Deep tunnelling of CD₃ in 1-acetylimidazole

The CD₃ group of 1-acetylimidazole (SMILES CC(=O)n1ccnc1), with the dihedral O–C–N–C(also bonded to H and N) near 0°, turns about its C–C bond. In cm⁻¹, on 2π-periodic functions,

H = −2.7 d²/dφ² + V, V = 536(1 − cos 3φ)/2 − 2(1 − cos 6φ)/2.

V was fitted to MP2/def2-TZVP energies along a relaxed scan, and F = 2.7 comes from the reduced moment of inertia; the rounded numbers define H.

The ground state, of energy E₀, has period 2π/3. The lowest level whose state gains a phase exp(2πi/3) over that angle lies higher by δ. Bound δ without subtracting two energies. All claims are about this model, not about experiment.

Bounds on E₀, δ and the integrals M and R are rounded outwards (lower ones down, upper ones up), but the tabulated q± and ψ± to the nearest. Ratios, percentages and bounds on δ come from the printed numbers.

Put θ = 3φ, let ψ be the ground state, and write M = ∫ψ² dθ and R = ∫ψ⁻² dθ over one period. Write the other state as fψ, with f(θ + 2π) = exp(2πi/3)f(θ). Then δ = min 24.3∫ψ²|f′|²/∫ψ²|f|². Over any period f changes by √3|f|, so by Cauchy–Schwarz 3|f|² ≤ R∫ψ²|f′|², and δ ≥ 72.9/(MR). Since 4·2 < 536, V rises all the way from θ = 0 to π, and ψ falls. Now try f = 1 + (exp(2πi/3) − 1)t, with t(θ) = R⁻¹∫₀^θ ψ⁻². It has |f|² = 1 − 3t(1 − t), and ψ²t ≤ θ/R up to π, so ∫ψ²|f|² ≥ M − 3π²/R and δ ≤ 72.9/(MR − 3π²).

A rough E₀ is enough. With c = cos θ, exp(2.2c) has local energy 148.388 − 214.54c + 119.612c² ≥ 52.1, which is Barta's lower bound. The state cos^8(θ/2) has ⟨c⟩ = 8/9 and energy 24.3·8²/60 + 536/18 − 2·17/(9·10) ≈ 25.92 + 29.78 − 0.38. So 52.1 ≤ E₀ ≤ 55.4.

Start at the barrier top with ψ = 1, ψ′ = 0, and follow ψ″ = qψ, q = (V − E₀)/24.3, into the well. By Sturm's comparison a larger q makes ψ larger. On 6 steps of 30°, use q₊ = (max V − 52.1)/24.3 or q₋ = (min V − 55.4)/24.3, with values of ψ± at each step's end:

θ | V | q₋ | q₊ | ψ₋ | ψ₊
180° to 150° | 536.0 to 499.6 | 18.28 | 19.91 | 4.74 | 5.22
150° to 120° | 499.6 to 400.5 | 14.20 | 18.42 | 35.9 | 49.9
120° to 90° | 400.5 to 266.0 | 8.667 | 14.34 | 191 | 386
90° to 60° | 266.0 to 132.5 | 3.173 | 8.802 | 622 | 2070
60° to 30° | 132.5 to 35.4 | −0.8228 | 3.309 | 1160 | 6840
30° to 0° | 35.4 to 0.0 | −2.280 | −0.6870 | held | 13000

The first entries are cosh(4.275π/6) and cosh(4.462π/6). ψ₋ is held constant from the step on which it would turn down, since the true ψ keeps rising. Integrating exactly, M ≤ 2∫ψ₊² ≤ 1.32×10⁸ and R ≤ 2∫ψ₋⁻² ≤ 0.469, which already proves δ ≥ 1.17×10⁻⁶ cm⁻¹. The table refines the steps, and its starred rows use 55.137 ≤ E₀ ≤ 55.138, from 11 plane waves and a Schur complement.

steps | M | R | δ | upper/lower | time
6 | [2460000, 1.32×10⁸] | [0.448, 0.469] | [1.17×10⁻⁶, 6.62×10⁻⁵] | 57 | 1 ms
20 | [1.10×10⁷, 3.93×10⁷] | [0.4490, 0.4533] | [4.09×10⁻⁶, 1.48×10⁻⁵] | 3.6 | 2 ms
100 | [1.76×10⁷, 2.52×10⁷] | [0.4495, 0.4517] | [6.40×10⁻⁶, 9.22×10⁻⁶] | 1.44 | 9 ms
500 | [1.93×10⁷, 2.31×10⁷] | [0.4497, 0.4515] | [6.98×10⁻⁶, 8.40×10⁻⁶] | 1.20 | 40 ms
2500 | [1.97×10⁷, 2.27×10⁷] | [0.4497, 0.4514] | [7.11×10⁻⁶, 8.23×10⁻⁶] | 1.16 | 200 ms
2500* | [1.994×10⁷, 2.013×10⁷] | [0.451235, 0.451255] | [8.025×10⁻⁶, 8.103×10⁻⁶] | 1.0097 | 200 ms
20000* | [2.0024×10⁷, 2.0049×10⁷] | [0.4512439, 0.4512468] | [8.057×10⁻⁶, 8.069×10⁻⁶] | 1.0015 | 1.3 s

At 2500 steps the rough E₀ accounts for 93% of ln(upper/lower). In the end E₀ is known to 0.001 cm⁻¹ and δ to 1.2×10⁻⁸, or 0.15% of itself; subtraction would need both levels to 10 digits (uncertified, it gives 8.0631×10⁻⁶). Half a tunnelling period of the CD₃ group in 1-acetylimidazole is about 2.1×10⁻⁶ s. Mathieu's deep-well formula 145.8·√(2/π)·s^(3/4)·exp(−4√s), with s = 536/24.3 ≈ 22.0576 and the term −2(1 − cos 6φ)/2 ignored, gives 8.22×10⁻⁶, or 1.02 times the lower bound.

Gaps and ratios use the printed bounds unless stated. Intermediate decimals and uncertified values are each rounded from full precision. The final bounds are the row with 20000 steps, and the worked staircase is the first row.